Ising triangular-lattice fragment of five spins with a uniform cavity mode

With Pauli matrices X, Y, Z, and no cut-off on the quanta, whose energy is the unit,
H = h + a†a + gV(a + a†), g = 0.4,
h = X₁ + X₂ + X₃ + X₄ + X₅ + Z₁Z₂ + Z₁Z₃ + Z₂Z₃ + Z₃Z₄ + Z₃Z₅ + Z₄Z₅,
V = Z₁ + Z₂ + Z₃ + Z₄ + Z₅.
Enclose the lowest energy E.

Bounds are rounded outwards (lower ones down, upper ones up). Gaps come from the printed numbers.

h has the lowest level −5.942. With |A|² = A†A, dropping |a + gV|² leaves h − 0.16V² ≥ −6.445, where
V² = 5 + 2(Z₁Z₂ + Z₁Z₃ + Z₁Z₄ + Z₁Z₅ + Z₂Z₃ + Z₂Z₄ + Z₂Z₅ + Z₃Z₄ + Z₃Z₅ + Z₄Z₅).
The bound ignores the commutators
C = [h, V] = −2i(Y₁ + Y₂ + Y₃ + Y₄ + Y₅),
D = [V, C] = −4(X₁ + X₂ + X₃ + X₄ + X₅),
C†C = 20 + 8(Y₁Y₂ + Y₁Y₃ + Y₁Y₄ + Y₁Y₅ + Y₂Y₃ + Y₂Y₄ + Y₂Y₅ + Y₃Y₄ + Y₃Y₅ + Y₄Y₅).

Eigenstates have ⟨[H, Va]⟩ = ⟨(C − V)a − gV²⟩ = 0. Adding cg times this and its adjoint turns the square into |a + g(1 − c)V − gcC|², and leaves h − g²[(1 + c²)V² − c(1 − c)D + c²C†C]. Its lowest level, a lower bound on E for any c, is at least −6.237 at c = 0.1, −6.193 at 0.15, −6.192 at 0.2, −6.235 at 0.25 and −6.325 at 0.3 (near the best of eleven values tried, 10 ms in all). For c = 0.2 the operator is
h − 0.1664V² + 0.0256D − 0.0064C†C = −0.96 + 0.8976(X₁ + X₂ + X₃ + X₄ + X₅) − 0.0512(Y₁Y₂ + Y₁Y₃ + Y₁Y₄ + Y₁Y₅ + Y₂Y₃ + Y₂Y₄ + Y₂Y₅ + Y₃Y₄ + Y₃Y₅ + Y₄Y₅) + 0.6672(Z₁Z₂ + Z₁Z₃ + Z₂Z₃ + Z₃Z₄ + Z₃Z₅ + Z₄Z₅) − 0.3328(Z₁Z₄ + Z₁Z₅ + Z₂Z₄ + Z₂Z₅).

The adiabatic bound works with the coordinate q = (a + a†)/2 instead. The zero-point energy of an oscillator of frequency κ gives a†a ≥ (1 − κ²)q² − (1 − κ)/2, and what is left can be minimized at each q. The lowest level of h + 0.8qV is concave in q, so it lies above its chords, and its slope is at most 4 in size. At q = 0, ±0.4, …, ±2.4 it is at least −5.942, −6.047, −6.361, −6.86, −7.505, −8.251, −9.069. With κ = 0.6 the worst piece is −5.733 − 0.785q + 0.64q² − 0.2, at q ≈ 0.613, so E ≥ −6.174. A finer and wider grid gives −6.152 at κ = 0.6, and a coherent state at q = 0 gives E ≤ −5.941.

Ritz gives −6.054 with 1 quantum, −6.0774 with 2, −6.08440 with 4 and −6.0846879 with 8. From below, E ≥ x if every 32×32 pivot Fₙ = h + n − x − (n + 1)g²VFₙ₊₁⁻¹V is positive, where a completed square shows Fₙ ≥ n/2 for large n. With that and Ritz at 26 quanta, E is in [−6.0846881, −6.0846880] (60 ms). Relative to the shift from h's level (≈ 0.143) the gaps are 252% (square), 75% (commutator) and 47% (adiabatic).

uncertified means | h | V² | D | C†C
lowest level at c = 0 | −5.85 | 3.71 | 18.00 | 27.05
at c = 0.2 | −5.88 | 3.47 | 17.58 | 29.21
Ritz state, with ⟨a†a⟩ ≈ 0.093 | −5.79 | 3.26 | 17.30 | 32.49

As g varies, with the lower bounds on the left:
g | square | commutator (c) | adiabatic (κ) | E | coherent state
0.1 | −5.969 | −5.955 (0.15) | −5.957 (0.97) | [−5.949, −5.948] | −5.941
0.2 | −6.053 | −5.994 (0.15) | −5.992 (0.9) | [−5.971, −5.970] | −5.941
0.3 | −6.205 | −6.068 (0.15) | −6.051 (0.8) | [−6.013, −6.012] | −5.941
0.4 | −6.445 | −6.192 (0.2) | −6.152 (0.6) | [−6.085, −6.084] | −5.941
0.6 | −7.438 | −6.874 (0.2) | −6.985 (0.1) | [−6.642, −6.641] | −6.507
0.8 | −11.105 | −10.899 (0.1) | −11.164 (0) | [−10.702, −10.701] | −10.655